Three protons and nine neutrons in the 0g9/2 shell with a delta force: bounds on the lowest I = 4, T = 3 level

Three protons and nine neutrons occupy one j = 9/2 orbit, a finite basis of 20 states, as in the simplest model of ⁹²Tc on a ⁸⁰Zr core. In MeV,
H = −2 n₀ − 1.03 n₁ − 0.48 n₂ − 0.45 n₃ − 0.25 n₄ − 0.36 n₅ − 0.15 n₆ − 0.4 n₇ − 0.08 n₈ − 0.73 n₉,
where n_J counts the pairs of angular momentum J = 0, …, 9 (isospin 1 for even J, 0 for odd). The pair energies are those of an attractive contact force, scaled and rounded. Bound E, the lowest of the eight levels with total spin I = 4 and isospin T = 3.

Bounds are rounded outwards (lower ones down, upper ones up), and the certificate's collected terms down. Gaps and percentages come from the printed numbers.

⟨H⟩ depends only on the mean n_J ≥ 0, so minimizing it under any conditions that every state obeys bounds E from below. There are 12·11/2 = 66 pairs, so E ≥ 66·(−2) = −132. Written as a sum over pairs, T² fixes Y = n₀ + n₂ + n₄ + n₆ + n₈ at T(T + 1)/2 + 3·12·10/8 = 51. Likewise I² fixes X = 2 n₁ + 6 n₂ + 12 n₃ + 20 n₄ + 30 n₅ + 42 n₆ + 56 n₇ + 72 n₈ + 90 n₉ at I(I + 1) + 12·10·j(j + 1) = 20 + 2970 = 2990. These sum rules give −69.22, at n₀ = 254/9, n₈ = 205/9 and n₉ = 15.

The square of the rank-k multipole operator (k = 2, …, 9) can't be negative. Recoupled into pairs, it is G_k = 12 + 2 Σ R_k(J) n_J ≥ 0, with R_k(J) = −10(−1)^J{9/2 9/2 J; 9/2 9/2 k} (a 6j symbol). The isovector one (k ≥ 1) is G′_k = 36 + 2 (Σ_(J even) − 3 Σ_(J odd)) R_k(J) n_J ≥ 0. The eight holes form pairs too. In a channel of w = 2J + 1 (singlet) or 3(2J + 1) (triplet) states, reordering the operators counts h_J = n_J + w(1 − 2·12/20) ≥ 0 of them, so n₀ ≥ 3/5, n₁ ≥ 3/5, n₂ ≥ 3, n₃ ≥ 7/5, n₄ ≥ 27/5, n₅ ≥ 11/5, n₆ ≥ 39/5, n₇ ≥ 3, n₈ ≥ 51/5 and n₉ ≥ 19/5. The SO(5) quasi-spin Casimir gives n₀ = [(12 − v)(14 − v)/4 + t(t + 1) − 12]/10 at seniority v and reduced isospin t. State counting allows (v, t) = (2, 1), (4, 2) and (4, 1), with n₀ = 2, 7/5 and 1, so 1 ≤ n₀ ≤ 2.

Of these 29 inequalities the minimum violates 17. Each step imposes the violated one that raises the bound most. Only the closest runners-up are named, and bounds come from the unrounded minima.
1. Imposing n₀ ≤ 2 gives E ≥ −30.32, at n₀ = 2, n₂ = 944/33, n₈ = 673/33 and n₉ = 15. In its place, G₅ (which was −54) would give −39.22, G₃ (which was −58) would give −45.43 and G₉ (which was −44) would give −46.92.
2. G₃ = 12 − (6006 n₀ + 4550 n₁ + 2093 n₂ − 555 n₃ − 2429 n₄ − 2709 n₅ − 1120 n₆ + 1568 n₇ + 2940 n₈ − 1764 n₉)/3003 is −23.1 there. Imposing G₃ ≥ 0 gives E ≥ −28.21, at n₀ = 2, n₂ ≈ 20.03, n₆ ≈ 18.87, n₈ ≈ 10.10 and n₉ = 15. In its place, G₉ (which was −23) would give −28.56, n₅ ≥ 11/5 would give −28.70 and n₇ ≥ 3 would give −28.71.
3. G′₁ = 36 − (198 n₀ − 570 n₁ + 174 n₂ − 450 n₃ + 118 n₄ − 234 n₅ + 30 n₆ + 78 n₇ − 90 n₈ + 486 n₉)/99 is −73.4 there. Imposing G′₁ ≥ 0 gives E ≥ −25.84, at n₀ = 2, n₁ = 227/44, n₂ ≈ 8.40, n₆ ≈ 29.32, n₈ ≈ 11.28 and n₉ = 433/44. In its place, n₇ ≥ 3 would give −26.26.
4. Imposing n₇ ≥ 3 gives E ≥ −24.42, at n₀ = 2, n₁ = 4, n₂ ≈ 8.07, n₆ = 631/21, n₇ = 3, n₈ = 838/77 and n₉ = 8. In its place, G′₂ (which was −41) would give −24.55.
5. Imposing n₅ ≥ 11/5 gives E ≥ −23.50, at n₀ = 2, n₁ = 5/2, n₂ ≈ 9.50, n₅ = 11/5, n₆ = 565/21, n₇ = 3, n₈ = 970/77 and n₉ = 73/10. In its place, n₃ ≥ 7/5 would give −23.84.
6. Imposing n₃ ≥ 7/5 gives E ≥ −22.93, at n₀ = 2, n₁ ≈ 1.259, n₂ = 677/66, n₃ = 7/5, n₅ = 11/5, n₆ = 757/30, n₇ = 3, n₈ = 743/55 and n₉ ≈ 7.141. In its place, G₆ (which was −15) would give −23.49.
7. G₉ = 12 − (92378 n₀ − 75582 n₁ + 50388 n₂ − 27132 n₃ + 11628 n₄ − 3876 n₅ + 969 n₆ − 171 n₇ + 19 n₈ − n₉)/46189 is −0.65 there. Imposing G₉ ≥ 0 gives E ≥ −22.85, at n₀ = 2, n₁ ≈ 1.42, n₂ ≈ 9.90, n₃ = 7/5, n₅ = 11/5, n₆ ≈ 25.56, n₇ = 3, n₈ ≈ 13.55 and n₉ ≈ 6.98. In its place, G₆ (which was −16) would give −22.91.
8. G₆ = 12 + (858 n₀ + 130 n₁ − 416 n₂ − 160 n₃ + 328 n₄ + 104 n₅ − 365 n₆ + 247 n₇ − 75 n₈ + 9 n₉)/429 is −15.4 there. Imposing G₆ ≥ 0 gives E ≥ −22.84, at n₀ = 2, n₁ ≈ 1.42, n₂ ≈ 8.28, n₃ = 7/5, n₄ ≈ 7.82, n₅ = 11/5, n₆ ≈ 15.55, n₇ = 3, n₈ ≈ 17.34 and n₉ ≈ 6.98. In its place, n₄ ≥ 27/5 would give −22.84.
Now all 29 hold, and G′₁ is no longer tight. For a certificate, subtract the conditions with rounded multipliers, collect terms, and give all 66 pairs the lowest coefficient:
H ≥ H − 1.332 (2 − n₀) − 0.04767 G₃ − 0.5308 h₇ − 0.6081 h₅ − 0.5747 h₃ − 0.1133 G₉ − 0.001065 G₆ − 0.8038 (Y − 51) − 0.00438 (X − 2990)
≥ 53.2163 − 1.1520 n₀ − 1.1523 n₁ − 1.1523 n₂ − 1.1523 n₃ − 1.1523 n₄ − 1.1523 n₅ − 1.1523 n₆ − 1.1523 n₇ − 1.1523 n₈ − 1.1523 n₉
≥ 53.2163 − 66·1.1523 ≥ −22.84.
Leaving out one group at a time, the linear program falls to −23.99 without the hole pairs, to −23.98 without seniority, to −23.95 without the odd-rank G_k and by just 0.005 (before rounding) without the even-rank G_k, and can spare the G′_k.

Trial states in this sector bound E from above. One of greatest G₂, with n_J ≈ 1.42, 0.82, 6.41, 2.37, 10.59, 2.77, 13.70, 3.57, 18.88, 5.46, gives E ≤ −20.46. The best I = 4, T = 3 vector in 68 determinants (70 ms), with n_J ≈ 1.98, 0.74, 5.67, 2.20, 10.02, 3.04, 14.87, 3.79, 18.46, 5.23, gives E ≤ −21.06. The best vector's excess of 1.78 MeV over −22.84 comes from the certificate's terms (multiplier times value in the unrounded state), led by 0.6081·0.845 for h₅ (29%), 0.5747·0.802 for h₃ (26%), 0.5308·0.785 for h₇ (23%), 0.1133·1.78 for G₉ (11%) and 0.04767·2.81 for G₃ (8%).

For O of the form a†a†a† (T1) or a†a†a (T2), the three-body terms of O†O + OO† ≥ 0 cancel, which leaves 49 matrix conditions on the n_J, of size ≤ 10. Step 8 violates 14, above all T2 at rank 15/2 and isospin 1/2. That one implies 12 n₀ + 13 n₁ − 64 n₂ + 9 n₃ + 71 n₄ + 27 n₅ − 20 n₆ + 19 n₇ − 8 n₈ + 18 n₉ ≥ 0, where step 8 has −127, and this cut alone gives −22.83. With all 49, a minimum (uncertified) has n_J ≈ 2.00, 1.53, 6.60, 1.66, 10.21, 2.39, 13.46, 3.23, 18.72, 6.19.
conditions | E ≥ | gap | time
sum rules | −69.22 | 3068% | <1 ms
linear program | −22.84 | 113% | 5 ms
+ T1 | −22.83 | 113% | 40 ms
+ T2 | −22.24 | 75% | 0.1 s
Gaps to the upper bound are shares of the 1.57 MeV of binding below −19.49, the mean energy of all T = 3 states. So −22.24 ≤ E ≤ −21.06 MeV, with the lower bound from the T2 row, whose own certificate isn't printed.

Adding ⟨H⟩ ≤ −21.06 and extremizing each n_J encloses its mean in the true lowest state.
J | linear program | + T1, T2
0 | 1.00 to 2.00 | 1.19 to 2.00
1 | 0.60 to 3.15 | 0.60 to 2.07
2 | 3.33 to 9.75 | 4.55 to 8.07
3 | 1.40 to 4.02 | 1.40 to 3.50
4 | 6.70 to 15.52 | 8.32 to 13.44
5 | 2.20 to 4.91 | 2.20 to 3.88
6 | 9.51 to 20.25 | 11.99 to 18.56
7 | 3.00 to 6.31 | 3.00 to 5.61
8 | 14.36 to 21.05 | 16.13 to 20.00
9 | 4.10 to 7.15 | 4.39 to 6.38